Temple's bound with a proved gap for an 11-site piece of the triangular lattice in the Hubbard model

The sites, with one orbital each, lie on a triangular grid:

 1   2   3   4   5
   6   7       8
         9  10
          11

The 16 nearest-neighbour bonds are 1–2–3–4–5, 6–7, 9–10–11, 1–6, 2–6, 2–7, 3–7, 4–8, 5–8, 7–9, 8–10 and 9–11. The Hamiltonian is H = −t Σ hᵢⱼ + U Σ nᵢ↑nᵢ↓, where hᵢⱼ = Σσ (c†ᵢσ cⱼσ + h.c.) hops along a bond. Here t = 1 and U = 4, so energies are in units of t.

With five electrons and total spin 1/2, this finite lattice model has 5,445 multiplets, with energies E₀ ≤ E₁ ≤ …. We bound E₀ from both sides, using only products of the Hamiltonian with vectors.

Bounds are rounded outwards: lower ones (including Temple's ρ) down, and upper ones (the mean energies) up. Differences and percentages come from the printed numbers.

Temple's inequality says that a state with mean energy m and variance σ² gives E₀ ≥ m − σ²/(ρ − m), provided that m < ρ ≤ E₁. It follows from ⟨(H − E₀)(H − ρ)⟩ ≥ 0. A Ritz value for E₁ is an upper bound, so it can't serve as ρ. But the repulsion is positive, so no level Eⱼ falls as U grows, and at U = 0 all are known. The one-electron levels are −3.1428, −2.3570, −1.8815, −0.7732, 0.1937, 0.4827, 1 (twice), 1.6117, 1.7248 and 2.1416. Listing their occupations from the lowest up, the free doublets begin:

level | occupations | energy
E₀ | 221 | −12.8811
E₁ | 212 | −12.4056
E₂ | 2201 | −11.7728
E₃ | 122 | −11.6198
E₄–E₅ | 2111 | −11.2973
E₆ | 2021 | −10.8218

The free E₁ gives ρ = −12.406, but at U = 4 the best trial state has m = −11.3781298, which is above it. So start from E₆ ≥ −10.822 and raise U in steps, with the start and the steps planned from the numerical low spectrum up to the final U. Eⱼ ≥ x means that at most j levels lie below x, so finding i of them in a window under x leaves at most j − i below the window, there and at all larger U. Residuals verify each value to 10⁻⁴ (0.1 s in all, without the planning).

U | known | eigenvalues found below that | conclusion
0.8 | E₆ ≥ −10.822 | −10.8420, −10.9388 | E₄ ≥ −10.939
1.25 | E₄ ≥ −10.939 | −10.9477 | E₃ ≥ −10.948
1.8 | E₃ ≥ −10.948 | −10.9611 | E₂ ≥ −10.962
3.7 | E₂ ≥ −10.962 | −10.9828 | E₁ ≥ −10.983

So ρ = −10.983 is valid at U = 4, whereas such a chain from E₃ or E₄ is estimated to end near −11.64 or −11.32. The trial states are Lanczos vectors grown from the free ground doublet, which has Σ⟨nᵢ↑nᵢ↓⟩ = 0.0160 + 0.0912 + 0.0244 + 0.0556 + 0.0360 + 0.0483 + 0.0594 + 0.0782 + 0.0439 + 0.0725 + 0.0299 = 0.5554, and so m ≈ −12.8811 + 4×0.5554. The tridiagonal matrix begins with −10.66, −1.82, 3.42, −0.46, −0.41 on its diagonal and 2.49, 3.10, 6.15, 4.10 beside it. Lehmann's bound is Temple's for the vector of the same Krylov space that makes it highest. Widths are shares of the 0.719 that m gains in all.

Lanczos steps | m ≥ E₀ | σ² | ρ − m | Temple | width | Lehmann | width
0 | −10.659 | 6.21 | −0.324 | no bound | – | no bound | –
1 | −11.313 | 0.621 | 0.330 | −13.20 | 262% | −13.06 | 243%
2 | −11.358 | 0.121 | 0.375 | −11.69 | 46% | −11.63 | 38%
3 | −11.3727 | 0.0302 | 0.3897 | −11.451 | 11% | −11.432 | 8.2%
4 | −11.376 | 0.0104 | 0.393 | −11.403 | 3.8% | −11.395 | 2.6%
6 | −11.3776 | 0.00215 | 0.3946 | −11.3831 | 0.76% | −11.3804 | 0.39%
8 | −11.37797 | 0.000558 | 0.39497 | −11.3794 | 0.20% | −11.37860 | 0.088%
10 | −11.37807 | 0.000135 | 0.39507 | −11.37842 | 0.049% | −11.37823 | 0.022%
12 | −11.378103 | 0.000052 | 0.395103 | −11.37824 | 0.019% | −11.378150 | 0.0065%
15 | −11.378124 | 0.0000245 | 0.395124 | −11.378187 | 0.0088% | −11.378135 | 0.0015%
20 | −11.3781298 | 0.00000056 | 0.3951298 | −11.378132 | 0.00031% | −11.378131 | 0.00017%

Taking E₀ ≈ −11.3781298, after two steps the upper bound is off by 0.020 and Temple's by 0.31. The inequality allows the admixed states to sit at ρ, 0.395 above E₀, while their typical excitation energy σ²/(m − E₀) is 0.121/0.020 ≈ 6.1. The numerical E₁ ≈ −10.911 in place of ρ would narrow Temple's last bracket by a factor of 1.18. Temple's last bound is −11.378132, and Lehmann's best gives −11.378131 ≤ E₀ ≤ −11.3781298. This doublet is nondegenerate, with the next at least 0.3951298 higher.